Adsorbed layer on the Lieb lattice, with V₁, V₂, W, ε_A and ε_B

The infinite Lieb lattice consists of the integer points (x, y) with no odd coordinate (type A) or one (type B), with metric R² = x² + y². Each site has an occupation n = 0 or 1, and H = Σ V nᵢnⱼ + Σ W nᵢnⱼnₖ, counting each pair once, with couplings labelled by symmetry class. A particle also costs ε_A on type A and ε_B on type B. The particles model adatoms on the top (A) and bridge (B) sites of an fcc(100) face, ignoring any lower symmetry of the substrate. W acts on every image of the right triangle (0,0), (1,0), (0,1) (4/3 per site).

class | R² | example | pairs per site
1 | 1 | (0,0) to (1,0), A–B | 4/3
2 | 2 | (1,0) to (0,1), B–B | 4/3

Bound the least energy per site E₀ at each coverage θ from 0 to 1, for (V₁, V₂, W, ε_A, ε_B) = (20, 4, −5, 0, 12), (5, 3, 2, 0, 2), (6, 1, −1, 3, 0), (5, 3, 2, 1, 0) and (10, −1, −2, 1, 0).

With spatial averages θ = ⟨n⟩, P = ⟨nᵢnⱼ⟩ and T = ⟨nᵢnⱼnₖ⟩, the energy per site is E = (4/3)V₁P₁ + (4/3)V₂P₂ + (4/3)WT + (1/3)ε_A θ_A + (2/3)ε_B θ_B. An inequality that holds in every state of a small cluster can be averaged over all the cluster's symmetry images. That makes it a linear constraint on these moments in any configuration, periodic or not. Below, a, b, c, … are the values on a cluster's sites, in order, and brackets give the classes of their pairs. Coexisting domains of two structures attain the chord between their points (θ, E). Kanamori's method proves a chord to be E₀ by writing E minus the chord as a sum of nonnegative terms. Overall θ = (θ_A + 2θ_B)/3.

For (20, 4, −5, 0, 12), E = 8θ_B + (80/3)P₁ + (16/3)P₂ − (20/3)T. A search of periodic cells suggests these structures, with moments (θ_A, θ_B, P₁, P₂, T):
I: the empty lattice; (0, 0, 0, 0, 0); θ = 0, E = 0
II: particles on type A and vacancies on type B; (1, 0, 0, 0, 0); θ = 1/3, E = 0
III: vacancies on type A and particles on type B; (0, 1, 0, 1, 0); θ = 2/3, E = 40/3
IV: the full lattice; (1, 1, 1, 1, 1); θ = 1, E = 100/3

On the right triangle a (0,0), b (1,0), c (0,1) [types ABB; ab, ac in class 1; abc in T], ⟨ab(1−c) + ac(1−b)⟩ = 2P₁ − 2T, so L₁ = P₁ − T ≥ 0.
Chord I–II is exact, as E = (20/3)L₁ + 8θ_B + 20P₁ + (16/3)P₂ ≥ 0.
On (0,0), (1,0) [types AB; in class 1], L₂ = ⟨(1−a)(1−b)⟩ = 1 − θ_A − θ_B + P₁ ≥ 0.
On the right triangle a (0,0), b (1,0), c (0,1) [types ABB; ab, ac in class 1; bc in 2], the integer N = a+b+c has ⟨N⟩ = θ_A + 2θ_B and ⟨N²⟩ = θ_A + 2θ_B + 4P₁ + 2P₂, so (N−1)(N−2) ≥ 0 gives L₃ = 1 − θ_A − 2θ_B + 2P₁ + P₂ ≥ 0.
Chord II–III is exact, as E − (40θ − 40/3) = (20/3)L₁ + 8L₂ + (16/3)L₃ + (4/3)P₁ ≥ 0.
On (1,0), (0,1) [types BB; in class 2], L₄ = ⟨(1−a)(1−b)⟩ = 1 − 2θ_B + P₂ ≥ 0.
Chord III–IV is exact, as E − (60θ − 80/3) = (20/3)L₁ + 20L₂ + (16/3)L₄ + (4/3)(1 − θ_B) ≥ 0.

So at chemical potential μ the ground state has θ = 1/3 for 0 < μ < 40 and θ = 2/3 for 40 < μ < 60. A linear program at fixed θ also bounds E₀, starting from the range that the one-site moments leave each term alone (Fréchet's inequalities). The table gives its bound at the θ of II and III as larger clusters are admitted, and the worst gap there, relative to the 484/81 by which II beats a random arrangement with the same θ, which has E = 484/81.

θ | 1/3 | 2/3 | gap
each term alone (Fréchet) | 0 | 104/9 | 30%
plus L on ≤ 3 sites | 0 | 40/3 | 0

For (5, 3, 2, 0, 2), E = (4/3)θ_B + (20/3)P₁ + 4P₂ + (8/3)T. The candidates are:
I: θ = 0, E = 0
II: θ = 1/3, E = 0
V: vacancies only where y ≡ 1 mod 2 (3-site cell); (1, 1/2, 1/2, 0, 0); θ = 2/3, E = 4
IV: θ = 1, E = 44/3

Chord I–II is exact, as E = (4/3)θ_B + (20/3)P₁ + 4P₂ + (8/3)T ≥ 0.
Chord II–V is exact, as E − (12θ − 4) = (4/3)L₂ + (8/3)L₃ + (4/3)P₂ + (8/3)T ≥ 0.
On (0,0), (1,0), (0,1) [types ABB; ab, ac in 1; bc in 2; abc in T], ⟨b(1−a)(1−c) + c(1−a)(1−b)⟩ = 2θ_B − 2P₁ − 2P₂ + 2T, so L₅ = θ_B − P₁ − P₂ + T ≥ 0.
Chord V–IV is exact, as E − (32θ − 52/3) = (28/3)L₂ + (20/3)L₄ + (8/3)L₅ + (4/3)(1 − θ_A) ≥ 0.
So θ = 1/3 for 0 < μ < 12 and θ = 2/3 for 12 < μ < 32.

For (6, 1, −1, 3, 0), E = θ_A + 8P₁ + (4/3)P₂ − (4/3)T. The candidates are:
I: θ = 0, E = 0
VI: particles only where y ≡ 1 mod 2 (3-site cell); (0, 1/2, 0, 0, 0); θ = 1/3, E = 0
III: θ = 2/3, E = 4/3
IV: θ = 1, E = 9

Chord I–VI is exact, as E = (4/3)L₁ + θ_A + (20/3)P₁ + (4/3)P₂ ≥ 0.
Chord VI–III is exact, as E − (4θ − 4/3) = (4/3)L₁ + (1/3)L₃ + L₄ + 6P₁ ≥ 0.
Chord III–IV is exact, as E − (23θ − 14) = (4/3)L₁ + (20/3)L₂ + (4/3)L₄ + 6(1 − θ_B) ≥ 0.
So θ = 1/3 for 0 < μ < 4 and θ = 2/3 for 4 < μ < 23.

For (5, 3, 2, 1, 0), E = (1/3)θ_A + (20/3)P₁ + 4P₂ + (8/3)T. The candidates are:
I: θ = 0, E = 0
VI: θ = 1/3, E = 0
V: θ = 2/3, E = 11/3
IV: θ = 1, E = 41/3

Chord I–VI is exact, as E = (1/3)θ_A + (20/3)P₁ + 4P₂ + (8/3)T ≥ 0.
Chord VI–V is exact, as E − (11θ − 11/3) = (10/3)L₃ + (1/3)L₄ + (1/3)P₂ + (8/3)T ≥ 0.
Chord V–IV is exact, as E − (30θ − 49/3) = (28/3)L₂ + (20/3)L₄ + (8/3)L₅ + (1/3)(1 − θ_A) ≥ 0.
So θ = 1/3 for 0 < μ < 11 and θ = 2/3 for 11 < μ < 30.

For (10, −1, −2, 1, 0), E = (1/3)θ_A + (40/3)P₁ − (4/3)P₂ − (8/3)T. The candidates are:
I: θ = 0, E = 0
III: θ = 2/3, E = −4/3
IV: θ = 1, E = 29/3

Chord I–III is exact, as E + 2θ = 4L₁ + (4/3)L₅ + θ_A + (32/3)P₁ ≥ 0.
Chord III–IV is exact, as E − (33θ − 70/3) = (8/3)L₁ + (32/3)L₂ + (34/3)(1 − θ_B) + (4/3)(1 − P₂) ≥ 0.
So θ = 2/3 for −2 < μ < 33.

The searches whose results were kept took 0.3 s.